Exactly solvable pieces for the spin-1 Heisenberg model on a 1/6-depleted square lattice, J = (3/4, 1, −3/4, 3/4)

Spins 1 sit on an infinite square lattice with 1/6 of its sites removed. Its 2D cell has five sites (A1, A2, B1, B2, C), and B2(−1,0) is B2 shifted by (−1,0) cells. Each cell's eight bonds form four symmetry classes:
class 1, J₁ = 3/4: A1–B2, A1–B2(−1,0), A2–B1, A2–B1(−1,0) (making chains)
class 2, J₂ = 1: A1–A2 (making dimers)
class 3, J₃ = −3/4: A1–C(0,−1), A2–C (making three-site paths)
class 4, J₄ = 3/4: B1–B2 (making dimers)
H = Σ J Sᵢ·Sⱼ counts each bond once, with ħ = 1. Bound the ground-state energy per site, e.

Decimal bounds are rounded outwards (lower ones down, upper ones up). Gaps and percentages come from the printed numbers.

Let cₖ be the mean of ⟨S·S⟩ over class k. The classes have 4/5, 1/5, 2/5 and 1/5 bonds per site, so e = (3/5)c₁ + (1/5)c₂ − (3/10)c₃ + (3/20)c₄. An operator inequality on a small piece, averaged over its symmetry copies, constrains c₁, c₂, c₃ and c₄ in any state. Minimizing e under such constraints gives a lower bound. A piece's sites are numbered as listed, and a sum of spins shares its letter with its quantum number.

Single bonds allow −2 ≤ c₁, c₂, c₃, c₄ ≤ 1, so e ≥ −11/5, with the optimum c = (−2, −2, 1, −2).

Stars.
(a) On the two-arm star {B1, A2, B2}, K = S₂+S₃ and T = S₁+K give S₁·K = (1/2)T(T+1) − (1/2)K(K+1) − 1, with minimum −3 at (K, T) = (2, 1) (next −2 at (1, 0), then −1 at (1, 1) and (2, 2)). Its bonds 1–2 (class 1) and 1–3 (class 4) give c₁ + c₄ ≥ −3, which the last optimum's −4 violates.
(b) On the three-arm star {A1, A2, B2, B2(−1,0)}, K = S₂+S₃+S₄ and T = S₁+K give S₁·K = (1/2)T(T+1) − (1/2)K(K+1) − 1, with minimum −4 at (K, T) = (3, 2) (next −3 at (2, 1), then −2 at (1, 0)). Its bonds 1–3, 1–4 (class 1) and 1–2 (class 2) give 2c₁ + c₂ ≥ −4, which the last optimum's −6 violates.
(c) The three-arm star {B1, A2, B2, A2(1,0)} has the levels of (b). Its bonds 1–2, 1–4 (class 1) and 1–3 (class 4) give 2c₁ + c₄ ≥ −4, which the last optimum's −6 violates.
By c₃ ≤ 1, (a), (b) and (c), e = (3/10)(−c₃) + (1/10)(c₁ + c₄) + (1/5)(2c₁ + c₂) + (1/20)(2c₁ + c₄) ≥ −3/10 − 3/10 − 4/5 − 1/5 = −8/5, now at c = (−1, −2, 1, −2).

Complete multipartite pieces.
(d) On the square {A1, B1, A2, B2} (opposite corners first), K = S₁+S₂, L = S₃+S₄ and T = K+L give K·L = (1/2)T(T+1) − (1/2)L(L+1) − (1/2)K(K+1), with minimum −6 at (K, L, T) = (2, 2, 0) (next −5 at (2, 2, 1)). Its bonds 1–4, 2–3 (class 1), 1–3 (class 2) and 2–4 (class 4) give 2c₁ + c₂ + c₄ ≥ −6, which the last optimum's −6 just meets.
They gain nothing, as c = (−1, −2, 1, −2) still satisfies the one inequality kept for these pieces.

Trial states give upper bounds.
Put A2, B2 and C down and A1 and B1 up, reversing with each step along the second axis. Then 4 of 4, 1 of 1, 0 of 2 and 1 of 1 bonds are antiparallel, so c = (−1, −1, 1, −1) and e ≤ −5/4 = −1.25.
On each antiparallel bond, with i up and j down, now apply exp(−2iθ SˣᵢSʸⱼ), and write s = sin θ, u = cos θ. These gates commute, and a partner of spin S shortens a site's mean spin by u^(2S). Summing 2S over a site's partners gives m = 6 (A1, A2, B1, B2) and 0 (C). With g = uᵐ⁻¹, a gated bond's ⟨S·S⟩ is multiplied by gᵢgⱼ + s(gᵢ + gⱼ), and any other's by u^(2S) for each partner that its ends don't share:
  c₁ = −u¹⁰ − 2su⁵
  c₂ = −u¹⁰ − 2su⁵
  c₃ = u⁶
  c₄ = −u¹⁰ − 2su⁵
At s = 0.15, c ≈ (−1.17586, −1.17586, 0.93401, −1.17586) and e ≤ −1.3972.

Each row keeps the pieces above it, except in the last column. Gaps run from the exact fractions above to the −1.3972 of the gated state, relative to its magnitude.
pieces added | inequalities kept for these pieces (the strongest for each left side) | e ≥ | gap | e ≥ from these and single bonds
single bonds | 8 | −2.2000 | 57% | −2.2000
stars | 11 | −1.6000 | 15% | −1.6000
complete multipartite pieces | 1 | −1.6000 | 15% | −1.9000
The last column also rests on:
  for complete multipartite pieces, e = (3/10)c₁ + (1/20)c₂ + (3/10)(−c₃) + (3/20)(2c₁ + c₂ + c₄) ≥ −3/5 − 1/10 − 3/10 − 9/10 = −19/10
Of the inequalities kept in all rows together, eight aren't printed above, as no bound in the table needs them.

So −1.6000 ≤ e ≤ −1.3972. The gated state leaves slack 0.0660 in c₃ ≤ 1, 0.6483 in (a), 0.4724 in (b) and 0.4724 in (c). Multiplied by 3/10, 1/10, 1/5 and 1/20, that is 9.8%, 32.0%, 46.6% and 11.6% of the gap of 0.2028. With e ≤ −1.3972, the inequalities above force c₁ ≤ −0.662; c₂ ≤ 0.514; c₃ ≥ 0.324; c₄ ≤ 0.686.

Varying J₄ alone also uses:
  2c₁ ≥ −3, from equal weights on the two-arm star {A1, B2, B2(−1,0)}
The bound is then a broken line:
J₄ | optimal c | e ≥
0 to 1/2 | (−3/2, −1, 1, −1) | −7/5 − (1/5)J₄
1/2 to 2 | (−1, −2, 1, −2) | −13/10 − (2/5)J₄